Bosons at fillings 2/3, 3/2 and 10 of the lowest Landau level, with V₀ = 1, V₂ = 0.3, V₄ = 1 and V₆ = 0.3

Spinless bosons on the infinite plane are confined to the lowest Landau level, with ν particles per flux quantum. A pair with relative angular momentum m costs Vₘ, with V₀ = 1, V₂ = 0.3, V₄ = 1 and V₆ = 0.3, and all others zero. We bound e, the least energy per particle, in this projected model.

Bounds are rounded outwards: lower ones down, and upper ones (the trial states' energies) up. Gaps and percentages come from the printed numbers.

The guiding centres Rⱼ have a structure factor s = ⟨|Σⱼ exp(ik·Rⱼ)|²⟩/N ≥ 0, averaged over angles and without the mean density's peak. Write x = k² and [f] = ∫s f exp(−x/2) dx. A particle has on average aₘ = 2ν − 2(−1)ᵐ + [Lₘ] ≥ 0 partners of relative angular momentum m, with Laguerre's Lₘ(x). The statistics make aₘ = 0 for odd m. With U = L₀ + 0.3L₂ + L₄ + 0.3L₆ = 13/5 − (32/5)x + (27/5)x² − (5/3)x³ + (11/48)x⁴ − (3/200)x⁵ + (1/2400)x⁶, e = ½ΣVₘaₘ = 2.6ν − 2.6 + [U]/2. Since s ≥ 0, any W ≤ U has [W] ≤ [U]. A certificate is a W whose moment the constraints bound from below. Interval arithmetic proves each inequality for all x > 0.

ν = 2/3.
W = −0.557L₁ − 0.15L₃ + 0.928L₄ − 0.028L₅ + 0.288L₆ = 0.481 − 4.293x + 9.158x²/2 − 9.042x³/6 + 5.108x⁴/24 − 1.7x⁵/120 + 0.288x⁶/720 ≤ U

x | 0.5 | 1 | 2 | 3.5 | 6.8 | 10 | 14.7
U | 0.556 | 0.148 | 1.280 | 2.169 | −2.183 | 20.27 | 390
W | −0.696 | −0.541 | 1.133 | 2.169 | −2.187 | 20.12 | 390

So [W] = 3.902 − 0.962ν + 0.928a₄ + 0.288a₆, and e ≥ −13/15 + 4891/3000 = 2291/3000.

ν = 3/2.
W = 0.03L₁ − 0.43L₃ + 0.46L₄ − 0.3L₅ = −0.24 + 0.92x − 1.53x²/2 + 1.59x³/6 − 1.04x⁴/24 + 0.3x⁵/120 ≤ U

x | 0.5 | 0.9 | 2 | 4 | 6.4 | 10 | 13.7
U | 0.556 | 0.141 | 1.280 | 1.747 | −2.033 | 20.27 | 232
W | 0.059 | 0.135 | 0.047 | −0.373 | −2.076 | 14.13 | 230

So [W] = 2.32 + 0.48ν + 0.46a₄, and e ≥ 1.3 + 1.52 = 2.82.

ν = 10.
W = 0.02L₁ − 0.44L₃ + 0.46L₄ − 0.29L₅ = −0.25 + 0.91x − 1.46x²/2 + 1.5x³/6 − 0.99x⁴/24 + 0.29x⁵/120 ≤ U

x | 0.5 | 1 | 2 | 4 | 6.5 | 10 | 13.5
U | 0.556 | 0.148 | 1.280 | 1.747 | −2.101 | 20.27 | 208
W | 0.051 | 0.141 | 0.067 | −0.375 | −2.115 | 15.02 | 208

So [W] = 2.34 + 0.5ν + 0.46a₄, and e ≥ 23.4 + 3.67 = 27.07.

From above, a condensate with one vortex in each cell of area 2π has e = νΣU(G²) exp(−G²/2), over all reciprocal vectors. The triangular lattice's first shells, of six each, have G² = 4π/√3 times 1, 3 and 4, where U = −1.888, 7696 and 66320. The table sums all shells, unrounded. Laughlin's 1/p state has aₘ = 0 for m < p, so its energy is at most the largest that the constraints then allow.

State | ν = 2/3 | ν = 3/2 | ν = 10
triangular vortex lattice | 2.25 | 5.05 | 33.7
square vortex lattice | 2.43 | 5.47 | 36.5
domains of Laughlin's 1/2 and a vortex lattice | 2.60 (lattice at ν = 3/4) | 5.69 (lattice at ν = 7/4) | –

Optimized lower bounds follow, first from the pair constraints up to a given m, and last with one group of them left out.

Constraints | ν = 2/3 | ν = 3/2 | ν = 10 | Time
m ≤ 6 | 0.76 | 2.85 | 27.1 | 0.02 s
m ≤ 7 | 0.76 | 2.85 | 27.1 | 0.02 s
m ≤ 11 | 0.91 | 3.39 | 29.4 | 0.04 s
m ≤ 15 | 0.96 | 3.42 | 29.5 | 0.05 s
m ≤ 19 | 0.96 | 3.47 | 29.5 | 0.06 s
m ≤ 19 without the statistics' zeros | 0 | 1.13 | 20.5 | –
m ≤ 19 without aₘ ≥ 0 | −0.41 | 1.99 | 26.4 | –

With gaps relative to the best trial energy:
At ν = 2/3, 0.96 ≤ e ≤ 2.25 (57%).
At ν = 3/2, 3.47 ≤ e ≤ 5.05 (31%).
At ν = 10, 29.5 ≤ e ≤ 33.7 (12%).

The first amplitudes at the relaxations' optima are uncertified, and 0 means under 0.0005.

m | 0 | 2 | 4 | 6
ν = 2/3: aₘ with pair constraints | 0.51 | 4.72 | 0 | 0
in the best trial state | 1.55 | 4.09 | 0 | 5.71
ν = 3/2: aₘ with pair constraints | 3.73 | 8.78 | 0 | 1.94
in the best trial state | 3.48 | 9.20 | 0 | 12.86
ν = 10: aₘ with pair constraints | 39.17 | 48.34 | 0 | 18.05
in the best trial state | 23.19 | 61.31 | 0 | 85.71